A Bose mixture of 10 + 5 particles with masses 1 and 2

In the 3D continuum (ħ = 1), 10 bosons A of mass 1 and 5 bosons B of mass 2 attract through −g/r, with g = 4 for AA, 1 for BB and 2 for AB. Bound the lowest energy E at zero total momentum.

Final and intermediate bounds are rounded outwards (lower ones down, upper ones up). Gaps come from the printed bounds.

1. Sharing the kinetic energy. Give like pairs k = (pᵢ − pⱼ)/2, and unlike ones, with i in A, k = xpᵢ − ypⱼ, where x + y = 1. Each k is conjugate to its pair's separation, so if the kinetic energy is Σ ak², H is a sum of hydrogen atoms, each at least −g²/(4a). Let S and S′ be each species' sum of p², and ±Q its total momentum. Then Σ k² is (10S − Q²)/4 over AA, (5S′ − Q²)/4 over BB, and 5x²S + 10y²S′ + 2xyQ² over AB. Matching the kinetic energy fixes the three a. The best x below comes from a scan.
x = 1/2: (7/45)(10S − Q²)/4 + (1/45)(5S′ − Q²)/4 + (4/45)(5S/4 + 5S′/2 + Q²/2) = S/2 + S′/4,
so E ≥ −(45·4²/(7/45) + 10·1²/(1/45) + 50·2²/(4/45))/4 = −12825/7 ≥ −1833.
x = 2/3: 0.1(10S − Q²)/4 + 0.1(5S′ − Q²)/4 + (9/80)(20S/9 + 10S′/9 + 4Q²/9) = S/2 + S′/4,
so E ≥ −(45·4²/0.1 + 10·1²/0.1 + 50·2²/(9/80))/4 = −20425/9 ≥ −2270.
x = 0.52: (1031/6845)(10S − Q²)/4 + (217/6845)(5S′ − Q²)/4 + (125/1369)(1.352S + 2.304S′ + 0.4992Q²) = S/2 + S′/4,
so E ≥ −(45·4²/(1031/6845) + 10·1²/(217/6845) + 50·2²/(125/1369))/4 ≥ −1822.

2. Local energy. For ψ > 0, E is at least the least Hψ/ψ (Barta). Take a product of e^(−cr) over pairs, with c = μg and μ the reduced mass. Every 1/r cancels, each pair leaves −c²/(2μ), and each angle leaves −w cos θ, with w the product of the corner's two c over its mass. Maximize each triangle's three angles together. With unit vectors eᵢ along the opposite sides, taken round the triangle, Σ wᵢ cos θᵢ = w₁w₂w₃(Σ 1/wᵢ² − |Σ eᵢ/wᵢ|²)/2. Drop the square, unless one 1/w outweighs the other two: then the maximum is on a line, the two larger w less the smallest. Here c = 2 for AA, 1 for BB and 4/3 for AB, and the pairs leave −45·4 − 10·(1/2) − 50·(4/3) = −755/3.
120 triangles AAA: w = 4, 4, 4 give at most 3·4/2 = 6
225 triangles AAB: w = 8/3, 8/3, 8/9 give at most 8/3 + 8/3 − 8/9 ≤ 4.445
100 triangles ABB: w = 16/9, 2/3, 2/3 give at most ((16/9)·(2/3)/(2/3) + (16/9)·(2/3)/(2/3) + (2/3)·(2/3)/(16/9))/2 ≤ 1.903
Ten triangles BBB: w = 1/2, 1/2, 1/2 give at most 3·(1/2)/2 = 0.75
So E ≥ −755/3 − 120·6 − 225·4.445 − 100·1.903 − 10·0.75 ≥ −2170.

3. Product states. Any state bounds E from above, by −V²/(4T) after the best dilation, where V is its attraction and T its kinetic energy less the centre of mass's. N particles of mass m add N(1/m − 1/20)⟨p²⟩/2 to T. Clouds from e^(−ar) and e^(−br) have ⟨1/r₁₂⟩ = ab(a² + 3ab + b²)/(a + b)³, which is 5a/8 at a = b. For e^(−ar²/2) and e^(−br²/2) it's 2√(ab/(π(a + b))). T is 19/4 of an A's ⟨p²⟩ plus 9/8 of a B's.
With A in e^(−r) and B in e^(−r), T = 19/4 + 9/8 = 47/8 and V = 180·5·1/8 + 10·5·1/8 + 100·5·1/8 = 181.25. So E ≤ −181.25²/(4·(47/8)) ≤ −1397.
With A in e^(−r²/2) and B in e^(−r²/2), T = 1.5·(19/4 + 9/8) = 141/16 and V = (2/√π)(180·√(1/2) + 10·√(1/2) + 100·√(1/2)) ≥ 231.38. So E ≤ −231.38²/(4·(141/16)) ≤ −1518.

Result: −1822 ≤ E ≤ −1518. Relative to the trial state's total binding, 1518, the gaps are 20.8% (shared kinetic energy at x = 1/2), 49.5% (shared kinetic energy at x = 2/3), 20.0% (shared kinetic energy at x = 0.52) and 43.0% (local energy). Alone, each species' energy is at least −N²(N − 1)mg²/16 (Hall–Post), or −900 − 25/2 in all, so mixing gains at least 605.

Second case. 10 bosons A of mass 1 and 5 bosons B of mass 2 attract through −g/r, with g = 1 for AA, 3 for BB and 1 for AB.

1. Sharing the kinetic energy.
x = 1/2: (7/45)(10S − Q²)/4 + (1/45)(5S′ − Q²)/4 + (4/45)(5S/4 + 5S′/2 + Q²/2) = S/2 + S′/4,
so E ≥ −(45·1²/(7/45) + 10·3²/(1/45) + 50·1²/(4/45))/4 = −68625/56 ≥ −1225.5.
x = 2/3: 0.1(10S − Q²)/4 + 0.1(5S′ − Q²)/4 + (9/80)(20S/9 + 10S′/9 + 4Q²/9) = S/2 + S′/4,
so E ≥ −(45·1²/0.1 + 10·3²/0.1 + 50·1²/(9/80))/4 = −8075/18 ≥ −448.7.
x = 0.7: (71/845)(10S − Q²)/4 + (97/845)(5S′ − Q²)/4 + (20/169)(2.45S + 0.9S′ + 0.42Q²) = S/2 + S′/4,
so E ≥ −(45·1²/(71/845) + 10·3²/(97/845) + 50·1²/(20/169))/4 ≥ −435.6.

2. Local energy. Here c = 1/2 for AA, 3 for BB and 2/3 for AB, and the pairs leave −45·(1/4) − 10·(9/2) − 50·(1/3) = −875/12.
120 triangles AAA: w = 1/4, 1/4, 1/4 give at most 3·(1/4)/2 = 0.375
225 triangles AAB: w = 1/3, 1/3, 2/9 give at most ((1/3)·(1/3)/(2/9) + (1/3)·(2/9)/(1/3) + (1/3)·(2/9)/(1/3))/2 ≤ 0.4723
100 triangles ABB: w = 4/9, 1, 1 give at most 1 + 1 − 4/9 ≤ 1.556
Ten triangles BBB: w = 9/2, 9/2, 9/2 give at most 3·(9/2)/2 = 6.75
So E ≥ −875/12 − 120·0.375 − 225·0.4723 − 100·1.556 − 10·6.75 ≥ −447.3.

3. Product states. T is 19/4 of an A's ⟨p²⟩ plus 9/8 of a B's.
With A in e^(−7r) and B in e^(−13r), T = (19/4)·49 + (9/8)·169 = 3383/8 and V = 45·5·7/8 + 30·5·13/8 + 50·7·13·(7² + 3·7·13 + 13²)/20³ ≥ 719.88. So E ≤ −719.88²/(4·(3383/8)) ≤ −306.3.
With A in e^(−r²/2) and B in e^(−3r²/2), T = 1.5·(19/4 + (9/8)·3) = 195/16 and V = (2/√π)(45·√(1/2) + 30·√(3/2) + 50·√(3/4)) ≥ 126.22. So E ≤ −126.22²/(4·(195/16)) ≤ −326.7.

Result: −435.6 ≤ E ≤ −326.7. Relative to the trial state's total binding, 326.7, the gaps are 275% (shared kinetic energy at x = 1/2), 37.3% (shared kinetic energy at x = 2/3), 33.3% (shared kinetic energy at x = 0.7) and 36.9% (local energy). Alone, each species' energy is at least −N²(N − 1)mg²/16 (Hall–Post), or −225/4 − 225/2 in all, so mixing gains at least 157.9.

Third case. 10 bosons A of mass 1 and 5 bosons B of mass 2 attract through −g/r, with g = 2 for AA, 3 for BB and 4 for AB.

1. Sharing the kinetic energy.
x = 1/2: (7/45)(10S − Q²)/4 + (1/45)(5S′ − Q²)/4 + (4/45)(5S/4 + 5S′/2 + Q²/2) = S/2 + S′/4,
so E ≥ −(45·2²/(7/45) + 10·3²/(1/45) + 50·4²/(4/45))/4 = −49725/14 ≥ −3552.
x = 2/3: 0.1(10S − Q²)/4 + 0.1(5S′ − Q²)/4 + (9/80)(20S/9 + 10S′/9 + 4Q²/9) = S/2 + S′/4,
so E ≥ −(45·2²/0.1 + 10·3²/0.1 + 50·4²/(9/80))/4 = −22075/9 ≥ −2453.
x = 0.7: (71/845)(10S − Q²)/4 + (97/845)(5S′ − Q²)/4 + (20/169)(2.45S + 0.9S′ + 0.42Q²) = S/2 + S′/4,
so E ≥ −(45·2²/(71/845) + 10·3²/(97/845) + 50·4²/(20/169))/4 ≥ −2422.

2. Local energy. Here c = 1 for AA, 3 for BB and 8/3 for AB, and the pairs leave −45 − 10·(9/2) − 50·(16/3) = −1070/3.
120 triangles AAA: w = 1, 1, 1 give at most 3·1/2 = 1.5
225 triangles AAB: w = 8/3, 8/3, 32/9 give at most ((32/9)·(8/3)/(8/3) + (32/9)·(8/3)/(8/3) + (8/3)·(8/3)/(32/9))/2 ≤ 4.556
100 triangles ABB: w = 64/9, 4, 4 give at most ((64/9)·4/4 + (64/9)·4/4 + 4·4/(64/9))/2 ≤ 8.237
Ten triangles BBB: w = 9/2, 9/2, 9/2 give at most 3·(9/2)/2 = 6.75
So E ≥ −1070/3 − 120·1.5 − 225·4.556 − 100·8.237 − 10·6.75 = −73589/30 ≥ −2453.

3. Product states. T is 19/4 of an A's ⟨p²⟩ plus 9/8 of a B's.
With A in e^(−2r) and B in e^(−3r), T = (19/4)·4 + (9/8)·9 = 233/8 and V = 90·5·2/8 + 30·5·3/8 + 200·2·3·(2² + 3·2·3 + 3²)/5³ = 466.35. So E ≤ −466.35²/(4·(233/8)) ≤ −1866.
With A in e^(−r²/2) and B in e^(−r²), T = 1.5·(19/4 + (9/8)·2) = 21/2 and V = (2/√π)(90·√(1/2) + 30·√1 + 200·√(2/3)) ≥ 289.92. So E ≤ −289.92²/(4·(21/2)) ≤ −2001.

Result: −2422 ≤ E ≤ −2001. Relative to the trial state's total binding, 2001, the gaps are 77.5% (shared kinetic energy at x = 1/2), 22.6% (shared kinetic energy at x = 2/3), 21.0% (shared kinetic energy at x = 0.7) and 22.6% (local energy). Alone, each species' energy is at least −N²(N − 1)mg²/16 (Hall–Post), or −225 − 225/2 in all, so mixing gains at least 1663.